Sharing out the kinetic energy in H₆⁵⁺ as a square bipyramid

Nuclei 1–4 (charge 1) are at height z = 0, 1.4 from the z axis, at azimuths 0°, 90°, 180° and 270°; nucleus 5 (charge 1) is at (0,0,1.6); nucleus 6 (charge 1) is at (0,0,−1.6). They are held fixed. An electron in ℝ³, at distances r₁, …, r₆ from them, has H = −½Δ − 1/r₁ − … − 1/r₆ in atomic units. How well do fragments of fewer than 6 nuclei bound its ground energy E from below?

Bounds are rounded outwards (lower ones down, upper ones up). Gaps, and the percentages of them closed, come from the printed bounds.

The point group D₄h makes the sites within {1–4} and {5,6} equivalent. The distances are
site | to 1 | to 2 | to 3 | to 4 | to 5 | to 6
1 | 0 | 1.98 | 2.8 | 1.98 | 2.13 | 2.13
5 | 2.13 | 2.13 | 2.13 | 2.13 | 0 | 3.2

If H is an average of Hamiltonians with charges on fewer sites, E is at least the average of their ground energies, since H's ground state is a trial state for each of these fragments. If each fragment's weight is shared among its images under D₄h, it's enough to match the total charges 4 on {1–4} and 2 on {5,6}. Single atoms do best with charge 6 each and the weights 2/3 and 1/3, which gives E ≥ −18. For more sites, a search with linear programs picks weights, and charges in steps of 0.5. Pairs are certified in spheroidal coordinates, larger fragments by Birman–Schwinger.

With nearest-neighbour pairs:
−½Δ − 3/r₁ − 3/r₂ (sites 1.98 apart) ≥ −6.128, weight 1/3
−½Δ − 3/r₁ − 3/r₅ (sites 2.13 apart) ≥ −5.993, weight 2/3
The charges add up: (1/3)(6) + (2/3)(3) = 4 on {1–4}; (2/3)(3) = 2 on {5,6}. So E ≥ −(1/3)(6.128) − (2/3)(5.993) ≥ −6.038.

With all pairs:
−½Δ − 3/r₁ − 3/r₃ (sites 2.8 apart) ≥ −5.589, weight 2/3
−½Δ − 3/r₅ − 3/r₆ (sites 3.2 apart) ≥ −5.445, weight 1/3
The charges add up: (2/3)(6) = 4 on {1–4}; (1/3)(6) = 2 on {5,6}. So E ≥ −(2/3)(5.589) − (1/3)(5.445) ≥ −5.541.

With triples:
−½Δ − 2/r₁ − 2/r₃ − 2/r₅ (sites 2.8, 2.13, 2.13 apart) ≥ −4.053, weight 1
Its images average to H, so E ≥ −4.053.

With quadruples:
−½Δ − 1.5/r₁ − 1.5/r₂ − 1.5/r₃ − 1.5/r₄ (sites 1.98, 2.8, 1.98, 1.98, 2.8, 1.98 apart) ≥ −3.616, weight 1/3
−½Δ − 1.5/r₁ − 1.5/r₃ − 1.5/r₅ − 1.5/r₆ (sites 2.8, 2.13, 2.13, 2.13, 2.13, 3.2 apart) ≥ −3.438, weight 2/3
The charges add up: (1/3)(6) + (2/3)(3) = 4 on {1–4}; (2/3)(3) = 2 on {5,6}. So E ≥ −(1/3)(3.616) − (2/3)(3.438) ≥ −3.498.

All 6 nuclei together, with 20 Sturmian shells each, give −3.29322 ≤ E ≤ −3.29233 in 3.2 s. Gaps are measured from −3.29233.
fragments | site sets tried | lower | gap/(−E) | previous gap closed | added time
atoms | 2 | −18 | 447% | – | –
nearest-neighbour pairs | 2 | −6.038 | 83% | 81% | 0.2 s
all pairs | 4 | −5.541 | 68% | 18% | 0.2 s
triples | 4 | −4.053 | 23% | 66% | 5.8 s
quadruples | 4 | −3.498 | 6.2% | 73% | 6.3 s

By weight, the chosen pairs are 2.93 apart, against 2.25 over all 15 pairs. Searching again without one pair and its equivalents takes −5.541 to −5.901 for {1,3} and −5.859 for {5,6}. The pair bound lets each fragment choose its own state, with these uncertified moments:
state | ⟨−½Δ⟩ | ⟨1/r⟩ at 1–4 | ⟨1/r⟩ at 5,6
{1,3}, charges 3, 3 | 4.41 | 1.67 | –
{5,6}, charges 3, 3 | 4.46 | – | 1.65
all 6 | 0.64 | 0.679 | 0.609
On average they pay 4.43 of kinetic energy for 9.97 of attraction, where the real state pays 0.64 for 3.9.

The nuclei repel by at least 6.809, so the −6.038 from nearest-neighbour pairs, unlike the atoms' bound, puts this geometry above −0.5, the energy of hydrogen and 5 distant bare nuclei.